6 to 30 fermions held together by gravity

N identical fermions move in the three-dimensional continuum at zero total momentum, with H = Σpᵢ²/2m + Σv(rᵢⱼ) over all pairs and v(r) = −1/r. Units are ħ = m = 1. They have two spin states. Bound the bottom E of the spectrum when these hold 5 + 1, 7 + 1 or 17 + 13 particles.

Bounds are rounded outwards (lower ones down, upper ones up), with each boson energy in the summary rounded up. Gaps come from the printed numbers.

Pairs. At zero total momentum H is the sum over pairs of ap² + v with a = 2/N (Hall–Post), so an even pair is above that operator's lowest even level, and an odd pair above its lowest odd one (0 if there is none). Even pairs outnumber odd ones by at most Σ(column − row) over the Young diagram whose columns are the spin populations.
Stars. H is also half the sum, over each choice of a central particle, of the others moving independently around it in ap² + v with a = 1/(N − 1) (Lévy-Leblond). They must fill its levels by Pauli's rule. Let Fₙ be the sum of the lowest n states; labels such as 1p count the levels within a partial wave. A spin state with n particles then contributes [(N − n)Fₙ + nFₙ₋₁]/2.
Upper bounds come from determinants of oscillator orbitals, the lowest being exp(−r²/2s), filled in the order x, y, z, xx, xy, xz, yy, …. With Q quanta, their internal kinetic energy is (Q + (3/2)(N − 1))/2s, and their potential energy is a sum of Talmi integrals Iₖ, the means of v in the densities r²ᵏ exp(−r²/2s). As v is concave in r², any tangent α + λr² lies above it, and that solvable problem bounds E from the same side (envelope theory).

N = 5 + 1. At a = 1/3 the even and odd levels are −3/4 and −3/16. The diagram gives −9, so at least 12 of the 15 pairs are odd, and E ≥ 3 × (−3/4) + 12 × (−3/16) ≥ −4.50. At a = 1/5 the lowest states are at or above −5/4 (1s) and −5/16 (2s, 1p ×3), so E ≥ 0.5 F₅ + 2.5 F₄ + 2.5 F₁ = 0.5 × (−5/2) + 2.5 × (−35/16) + 2.5 × (−5/4) ≥ −9.85. The determinant has Q = 5 and ⟨H⟩ = 6.25/s + (23/8)I₀ + (95/8)I₁ − (19/8)I₂ + (21/8)I₃. At s = 2.13, I₀, I₁, … ≈ −0.54670, −0.36447, −0.29157, −0.24992, so ⟨H⟩ ≈ 2.934 − 5.863 and E ≤ −2.92. The tangent at r = 4.17 has α ≈ −0.3597 and λ ≈ 0.006895, so E ≤ 15α + 12.5√(12λ) ≤ −1.79.

N = 7 + 1. At a = 1/4 the even and odd levels are −1 and −1/4. The diagram gives −20, so at least 24 of the 28 pairs are odd, and E ≥ 4 × (−1) + 24 × (−1/4) ≥ −10.00. At a = 1/7 the lowest states are at or above −7/4 (1s), −7/16 (2s, 1p ×3) and −7/36 (3s, 2p ×3), so E ≥ 0.5 F₇ + 3.5 F₆ + 3.5 F₁ = 0.5 × (−35/9) + 3.5 × (−133/36) + 3.5 × (−7/4) ≥ −21.00. The determinant has Q = 9 and ⟨H⟩ = 9.75/s + (27/8)I₀ + (179/8)I₁ − (55/8)I₂ + (73/8)I₃. At s = 1.69, I₀, I₁, … ≈ −0.61376, −0.40917, −0.32734, −0.28057, so ⟨H⟩ ≈ 5.769 − 11.536 and E ≤ −5.76. The tangent at r = 3.88 has α ≈ −0.3866 and λ ≈ 0.008560, so E ≤ 28α + 19.5√(16λ) ≤ −3.60.

N = 17 + 13. At a = 1/15 the even and odd levels are −15/4 and −15/16. The diagram gives −201, so at least 318 of the 435 pairs are odd, and E ≥ 117 × (−15/4) + 318 × (−15/16) ≥ −737. At a = 1/29 the lowest states are at or above −29/4 (1s), −29/16 (2s, 1p ×3), −29/36 (3s, 2p ×3, 1d ×5) and −29/64 (4s, 3p ×3), so E ≥ 6.5 F₁₇ + 8.5 F₁₆ + 8.5 F₁₃ + 6.5 F₁₂ = 6.5 × (−1479/64) + 8.5 × (−725/32) + 8.5 × (−377/18) + 6.5 × (−725/36) ≥ −652. The determinant has Q = 60 and ⟨H⟩ ≈ 51.75/s − 211.0/√s. At s = 0.241, ⟨H⟩ ≈ 215 − 430 and E ≤ −215. The tangent at r = 1.7 has α ≈ −0.8824 and λ ≈ 0.1018, so E ≤ 435α + 103.5√(60λ) ≤ −128.

Summary. The first bound puts every pair in the even level. The gap is between the best lower bound and the upper one, relative to the size of the lower bound.
N | no Pauli rule | parity | stars | upper bound | gap
5 + 1 | −11.25 | −4.50 | −9.85 | −2.92 | 35% (parity)
7 + 1 | −28.00 | −10.00 | −21.00 | −5.76 | 42% (parity)
17 + 13 | −1632 | −737 | −652 | −215 | 67% (stars)
Subtracting the energy of a Gaussian state of as many bosons proves that antisymmetry costs at least −4.50 + 9.54 = 5.04 for N = 6, −10.00 + 23.76 = 13.76 for N = 8 and −652 + 1384 = 732 for N = 30.